Local energies of the spin-3/2 Ising J₁–J₂ chain with a field along x

Each site n ∈ ℤ has a spin Sₙ of length 3/2 (ħ = 1), and

H = Σₙ [SᶻₙSᶻₙ₊₁ + 0.25 SᶻₙSᶻₙ₊₂ − 2.25 Sˣₙ].

Bound the ground-state energy per site, e, by Barta's inequality with Jastrow functions.

Bounds are rounded outwards (lower ones down, upper ones and ⟨H⟩ up). Gaps come from the printed bounds.

No off-diagonal element in the z basis is positive. The ground state is then nonnegative, so for any ψ > 0, e is an average of the local energy Hψ/ψ per site over configurations, and at least its minimum. For spins of length s and z component m, put ψ = φ Π √binomial(2s, s + m). A step from m to m ± 1 then contributes s ∓ m in place of a square root. Single and double arrows are m = ±½ and ±3/2.

For φ = 1 the local energy is −0.5625 on the repeated pattern ⇑, −3.0625 on ↑, −2.3125 on ⇑↑, −3.8125 on ⇑↓, −5.0625 on ⇑⇓, −4.3125 on ⇑⇑⇓ and −187/48 on ⇑↓↓, and a search of all patterns finds nothing lower than −5.0625.

For φ = Πₙ u^((Sᶻₙ)²), lowering Sᶻₙ multiplies φ by u^(−2Sᶻₙ + 1) (with the values before the move).

pattern | local energy | at u = 6/5
⇑ | 2.8125 − 3.375u⁻² | 0.4688
↑ | −1.9375 − 1.125u² | −3.5575
⇑↑ | −0.0625 − 1.6875u⁻² − 0.5625u² | −2.0444
⇑↓ | −1.5625 − 1.6875u⁻² − 0.5625u² | −3.5444
⇑⇓ | −1.6875 − 3.375u⁻² | −4.0313
↑↓ | −2.4375 − 1.125u² | −4.0575
↑↑↓ | −113/48 − 1.125u² | −3.9742

Each piece of the local energy depends on at most three consecutive spins, so a configuration is a path through overlapping words, and the lowest is a cycle. The table shows a few, including the lowest from a search of them all, the pattern ↑↓, so e ≥ −4.0575.

For φ = Πₙ u^((Sᶻₙ)²) v^(2 SᶻₙSᶻₙ₊₁), lowering Sᶻₙ multiplies φ by u^(−2Sᶻₙ + 1) v^(−2Sᶻₙ₋₁ − 2Sᶻₙ₊₁).

pattern | local energy | at u = 16/15, v = 8/9
⇑ | 2.8125 − 3.375u⁻²v⁻⁶ | −3.2011
↑ | 0.3125 − 2.25v⁻² − 1.125u²v² | −3.5465
⇑↑ | 1.0625 − 1.6875u⁻²v⁻² − 1.125v⁻⁶ − 0.5625u²v⁶ | −3.4110
⇑↓ | −0.4375 − 1.6875u⁻²v² − 1.125v⁶ − 0.5625u²v⁻⁶ | −3.4618
↑↓ | −0.1875 − 2.25v² − 1.125u²v⁻² | −3.5853
↑↑↓ | −77/48 − 0.75(v² + u²) − 0.375u²v⁻² | −3.5901
⇑⇑⇓⇓ | −0.5625 − 3.375u⁻² | −3.5288
↑↑↓↓ | −2.3125 − 1.125u² | −3.5925

With words of three spins, the search finds no cycle below the pattern ↑↑↓↓, so e ≥ −3.5925.

A matrix-product state of bond dimension 16 gives e ≤ −3.5093. Each row below optimizes one factor for every product of z components of its type and of even degree. The factors printed above were simplified, so a row of the same type can do better. A gap is the distance to −3.5093 as a fraction of |e| ≈ 3.5093.

products | factors | e ≥ | gap | some lowest patterns | ⟨H⟩ in ψ | time
one site | 1 | −4.047 | 15% | ⇑⇓, ↑↓ | −3.251 | 0.01 s
pairs, distance ≤ 1 | 2 | −3.574 | 1.8% | ⇑⇑⇓⇓, ↑↑↓↓, ⇑↑⇓↑⇑⇓↓⇑↓⇓ | −3.5023 | 0.01 s
pairs, distance ≤ 2 | 3 | −3.551 | 1.2% | ⇑, ↑↓, ⇑↓↓ | −3.5082 | 0.03 s
pairs, distance ≤ 3 | 4 | −3.530 | 0.59% | ⇑↓↓, ⇑↑⇑⇓↓⇓, ⇑⇑⇑⇑⇓⇓⇓⇓ | not computed | 0.2 s
degree ≤ 4, distance ≤ 2 | 12 | −3.536 | 0.76% | ↑↓, ⇑↑↑, ⇑↓↑ | −3.50893 | 0.6 s
degree ≤ 4, distance ≤ 3 | 23 | −3.5179 | 0.25% | ⇑↓↓⇑⇓, ↑↑↑↓↓↓, ↑↑↓↑⇓↑↓ | not computed | 7 s

So local energies and that state give −3.5179 ≤ e ≤ −3.5093. The lower bound comes from the optimized factors of the row “degree ≤ 4, distance ≤ 3”, by a separate certificate that is not printed. For comparison, locally translation-invariant density matrices on three spins give e ≥ −3.536 (0.06 s), a gap of 0.0267, which is 3.1 times wider than the 0.0086 of local energies.